LiHe⁴⁺ at a bond length of 0.4 in a spheroidal cavity and in an electric field: a lower bound from the local energy, built term by term

An electron moves around two fixed nuclei on the z axis: A, of charge 3, at z = −0.2, and B, of charge 2, at z = 0.2. Its distances are a from A and b from B. An electric field of 8 is parallel to z. A hard wall confines it to a + b ≤ 1.6. E is the ground-state energy. In atomic units, without the constant Coulomb energy between A and B,
  H = −∇²/2 + V, with V = −3/a − 2/b + 8z.
A large variational calculation gives E ≈ −8.6561 (computed). The task is to prove a lower bound without a basis set.

The configurations are |a − b| ≤ 0.4 ≤ a + b ≤ 1.6. Let c = (a² + b² − 0.16)/(2ab), the cosine of the angle between the directions to A and B. Also z = (a² − b²)/0.8. The lowest state is unique and has no nodes, so it is a function of a and b. With Δ = ∇²,
  |∇a|² = 1, |∇b|² = 1, ∇a·∇b = c, Δa = 2/a, Δb = 2/b.

The local energy of φ = exp(−S) is
  W = Hφ/φ = V + ΔS/2 − |∇S|²/2.
For any state ψ of this form, integration by parts gives ⟨ψ|H − W|ψ⟩ = ∫|∇ψ − ψ∇φ/φ|²/2 ≥ 0, so E ≥ inf W (Barta's inequality). Here S must be finite inside the region. It may have cusps, but no kink across a surface, which would add a delta function to W. W is concave in the coefficients of S, so optimizing them is a convex problem with one constraint for each configuration, and only a few constraints are active. Adding a multiple of f to S changes W at the rate Δf/2 − ∇S·∇f. It can raise the best bound by at most its coefficient times the sum of these rates, weighted by the active constraints' Lagrange multipliers. Limits are for ε → 0⁺. Where W diverges, the constraint is that its leading coefficient is not negative, and the rates are those of that coefficient. The rates use the printed coefficients. Multipliers and optimized values are only computed. The multipliers add up to 1, apart from those where W diverges, and negligible ones are left out. “Proved” means that W ≥ the bound, with its denominators cleared, was verified rigorously for all configurations by Bernstein subdivision. Proved bounds are rounded down, and the gaps and their percentages come from the bounds and E as printed.

Start with S = αa + βb + γ ln(1.6 − a − b), for which
  W = (α − 3)/a + (β − 2)/b + 8z − γ/(a(1.6 − a − b)) − γ/(b(1.6 − a − b)) − γ/(1.6 − a − b)² − γc/(1.6 − a − b)² − (α − γ/(1.6 − a − b))²/2 − (β − γ/(1.6 − a − b))²/2 − c(α − γ/(1.6 − a − b))(β − γ/(1.6 − a − b)).
With γ = −0.2, β = 1.84 and α = 2.9, E ≥ −17.5 is proved, which leaves a gap of 8.8 to the computed E.
At the optimum, the active constraints are:
  (1) a = 0.42, b = 0.82 (on the axis, on the side of A): multiplier 1
  (2) a = 0.4 + ε, b = ε (at B): εW → β − 5γ/6 − 2, multiplier 4.6
  (3) a = ε, b = 0.4 + ε (at A): εW → α − 5γ/6 − 3, multiplier 3.5
Constraint (1) lies on a = b − 0.4, where
  W = (β − 2)/b − 8(5b − 1)/5 − γ/(2b(1 − b)) − 5γ/(2(1 − b)(5b − 2)) − γ/(2(1 − b)²) + 5(α − 3)/(5b − 2) − (α + β − γ/(1 − b))²/2.

Each new term comes from a scan of simple ones, with constants sized from the variational wave function. Every candidate in turn is added, with all the coefficients roughly optimized, and one is picked by how much of the gap it closes, with a penalty for a long Δf. The other candidates shown are sampled afterwards, favouring those that gain, but leaving out any that beat it or nearly tie. Pairs of the candidates shown are tried too, though some may be skipped. A pair is kept only if it looks clearly better than those tried that include the term picked and have no tiny coefficient. The search also tries dropping a term that it added earlier, or changing any constant in it. These tries are reported only when they are adopted.

Round 1. About 55 candidates are tried for a term δf, including these:
  f = b², Δf = 6.
  f = ln(0.3 + a²), Δf = 6/(0.3 + a²) − 4a²/(0.3 + a²)².
  f = 1/(a + b), Δf = −8/(25ab(a + b)³).
  f = ab/(0.3 + a + b), Δf = 2a/(b(0.3 + a + b)) + 2b/(a(0.3 + a + b)) + 2c/(0.3 + a + b) − 2a(2 + c)/(0.3 + a + b)² − 2b(2 + c)/(0.3 + a + b)² + 4ab(1 + c)/(0.3 + a + b)³.
  f = (a − b)⁵, Δf = 10(a − b)⁴/a − 10(a − b)⁴/b + 40(1 − c)(a − b)³.
With all the coefficients optimized again:
  f | rates at (1), (2), (3) | weighted sum | best δ | bound
  b² | −6.6, 0, 0 | −6.6 | −1.7 | −10.2
  ln(0.3 + a²) | −5.6, 0, 0 | −5.6 | −0.39 | −15.7
  1/(a + b) | 7.4, −6.3, −6.3 | −44 | −0.12 | −14.9
  ab/(0.3 + a + b) | −2.0, 0.57, 0.57 | 2.6 | 2.4 | −12.1
  (a − b)⁵ | 0.149, −0.128, 0.128 | 0.0082 | no gain (meaning under about 1% of what is left to gain)
Keep b², so that S = αa + βb + γ ln(1.6 − a − b) + δb².
With δ = −1.7, γ = −0.99, β = 1.4 and α = 2.22, E ≥ −10.27 is proved, which leaves a gap of 1.6.
At the optimum, the active constraints are:
  (1) a = 0.162, b = 0.533 (on the side of A): multiplier 0.628
  (2) a = 0.517, b = 0.117 (on the axis, on the side of B): multiplier 0.37
  (3) a = 0.98, b = 0.58 (on the axis, on the side of B): multiplier 0.002
Constraint (2) lies on a = 0.4 + b, where
  W = (β − 2)/b + 8(1 + 5b)/5 + 3δ + 5(α − 3)/(2 + 5b) − 25γ/(2(2 + 5b)(3 − 5b)) − 5γ/(2b(3 − 5b)) − 25γ/(2(3 − 5b)²) − (α + β + 2δb − 5γ/(3 − 5b))²/2.

Round 2. About 50 candidates are tried for a term ηf, including these:
  f = (a − b)⁵.
  f = (a − b)², Δf = 12 − 4a/b − 4b/a − 4c.
  f = ln(0.2 + (a − b)²), Δf = 4(a − b)/(a(0.2 + (a − b)²)) − 4(a − b)/(b(0.2 + (a − b)²)) + 4(1 − c)/(0.2 + (a − b)²) + 8(a − b)²(c − 1)/(0.2 + (a − b)²)².
  f = ab, Δf = 2a/b + 2b/a + 2c.
  f = ln(a + b), Δf = 2/(a(a + b)) + 2/(b(a + b)) − 2(1 + c)/(a + b)².
  f = a/(a + b), Δf = 2/(a(a + b)) − 2(2 + c)/(a + b)² − 2a/(b(a + b)²) + 4a(1 + c)/(a + b)³.
  f = (a − b)²/(0.2 + (a − b)²), Δf = 2(4 − 135a² + 270ab − 135b² + 125a⁴ − 500a³b + 750a²b² − 500ab³ + 125b⁴)/(5ab(1 + 5a² − 10ab + 5b²)³).
With all the coefficients optimized again:
  f | rates at (1), (2), (3) | weighted sum | best η | bound
  (a − b)⁵ | 0.24, −0.85, −0.090 | −0.16 | −1.4 | −10.20
  (a − b)² | −2.7, −5.3, −0.56 | −3.7 | −0.49 | −9.53
  ln(0.2 + (a − b)²) | −8.6, −15, −1.6 | −11 | −0.11 | −9.50
  ab | 1.8, 2.3, −77 | 1.8 | 0.94 | −9.30
  ln(a + b) | −3.0, −5.1, −65 | −3.9 | −0.14 | −9.88
  a/(a + b) | 1.00, −2.04, 8.17 | −0.11 | no gain
  (a − b)²/(0.2 + (a − b)²) | −5.4, −8.2, −0.87 | −6.4 | −0.12 | −9.63
Keep ab, so that S = αa + βb + γ ln(1.6 − a − b) + δb² + ηab.
With η = 0.9, δ = −1.5, γ = −0.91, β = 0.92 and α = 2, E ≥ −9.33 is proved, which leaves a gap of 0.67.
At the optimum, the active constraints are:
  (1) a = 0.184, b = 0.397 (on the side of A): multiplier 0.63
  (2) a = 0.396, b = 0.672 (on the side of A): multiplier 0.31
  (3) a = 0.455, b = 0.055 (on the axis, on the side of B): multiplier 0.04
  (4) a = 0.92, b = 0.52 (on the axis, on the side of B): multiplier 0.02

Round 3. About 50 candidates are tried for a term ζf, including these:
  f = ln(0.3 + a + b), Δf = 2/(a(0.3 + a + b)) + 2/(b(0.3 + a + b)) − 2(1 + c)/(0.3 + a + b)².
  f = (a − b)⁵.
  f = ab/(a + b), Δf = −2(4ab − 25a⁴ − 25a³b − 25ab³ − 25b⁴)/(25ab(a + b)³).
  f = b²/(0.2 + b²), Δf = −10(5b² − 3)/(1 + 5b²)³.
With all the coefficients optimized again:
  f | rates at (1), (2), (3), (4) | weighted sum | best ζ | bound
  ln(0.3 + a + b) | 1.9, −5.2, 10, −15 | −0.32 | −0.10 | −9.27
  (a − b)⁵ | −0.14, −0.051, −2.0, −0.11 | −0.19 | −1.3 | −9.13
  ab/(a + b) | 0.23, −1.6, 9.3, −6.7 | −0.11 | −0.17 | −9.29
  b²/(0.2 + b²) | 0.087, −2.8, 12, −13 | −0.59 | −0.085 | −9.28
Keep (a − b)⁵, so that S = αa + βb + γ ln(1.6 − a − b) + δb² + ηab + ζ(a − b)⁵.
With ζ = −1.3, η = 0.8, δ = −1.46, γ = −0.93, β = 0.8 and α = 2.072, E ≥ −9.15 is proved, which leaves a gap of 0.49.
At the optimum, the active constraints are:
  (1) a = 0.216, b = 0.376 (on the side of A): multiplier 0.67
  (2) a = 0.324, b = 0.724 (on the axis, on the side of A): multiplier 0.28
  (3) a = 0.42, b = 0.07 (on the side of B): multiplier 0.03
  (4) a = 0.93, b = 0.53 (on the axis, on the side of B): multiplier 0.02
  (5) a = ε, b = 0.4 + ε (at A): εW → α − 5γ/6 + 0.128ζ + 0.4η − 3, multiplier 0.0039

Round 4. About 45 candidates are tried for a term κf, including these:
  f = ab/(a + b).
  f = ln(0.3 + a + b).
  f = (a − b)⁶, Δf = 12(a − b)⁵/a − 12(a − b)⁵/b + 60(1 − c)(a − b)⁴.
  f = a²/(0.05 + a²), Δf = −40(20a² − 3)/(1 + 20a²)³.
  f = ln(0.2 + ab), Δf = 2a/(b(0.2 + ab)) + 2b/(a(0.2 + ab)) + 2c/(0.2 + ab) − a²/(0.2 + ab)² − b²/(0.2 + ab)² − 2abc/(0.2 + ab)².
  f = ln(0.2 + b), Δf = 2/(b(0.2 + b)) − 1/(0.2 + b)².
With all the coefficients optimized again:
  f | rates at (1), (2), (3), (4), (5) | weighted sum | best κ | bound
  ab/(a + b) | −0.12, −1.4, 7.0, −7.6, 1 | −0.41 | −0.065 | −9.12
  ln(0.3 + a + b) | 1.3, −5.2, 11, −17, 1.4 | −0.59 | −0.14 | −9.09
  (a − b)⁶ | 0.016, −0.10, −0.11, −0.050, −0.061 | −0.022 | −3.1 | −9.11
  a²/(0.05 + a²) | −2.2, −6.1, −3.0, −1.8, 0 | −3.3 | −0.033 | −9.05
  ln(0.2 + ab) | 1.8, −6.4, 20, −31, 2 | −0.60 | −0.052 | −9.12
  ln(0.2 + b) | 0.732, −4.47, 35.3, −20.0, 0 | −0.10 | no gain
Keep a²/(0.05 + a²), so that S = αa + βb + γ ln(1.6 − a − b) + δb² + ηab + ζ(a − b)⁵ + κa²/(0.05 + a²).
With κ = −0.03, ζ = −1.4, η = 0.83, δ = −1.51, γ = −0.91, β = 0.83 and α = 2.17, E ≥ −9.07 is proved, which leaves a gap of 0.41.

In all, S = 2.17a + 0.83b − 0.91 ln(1.6 − a − b) − 1.51b² + 0.83ab − 1.4(a − b)⁵ − 0.03a²/(0.05 + a²)
gives E ≥ −9.07. The gap is 4.7% of the first one. Optimized, all the terms give −9.05, and leaving out one that was added earlier would give:
  without b²: −16.8
  without ab: −10.14
  without (a − b)⁵: −9.29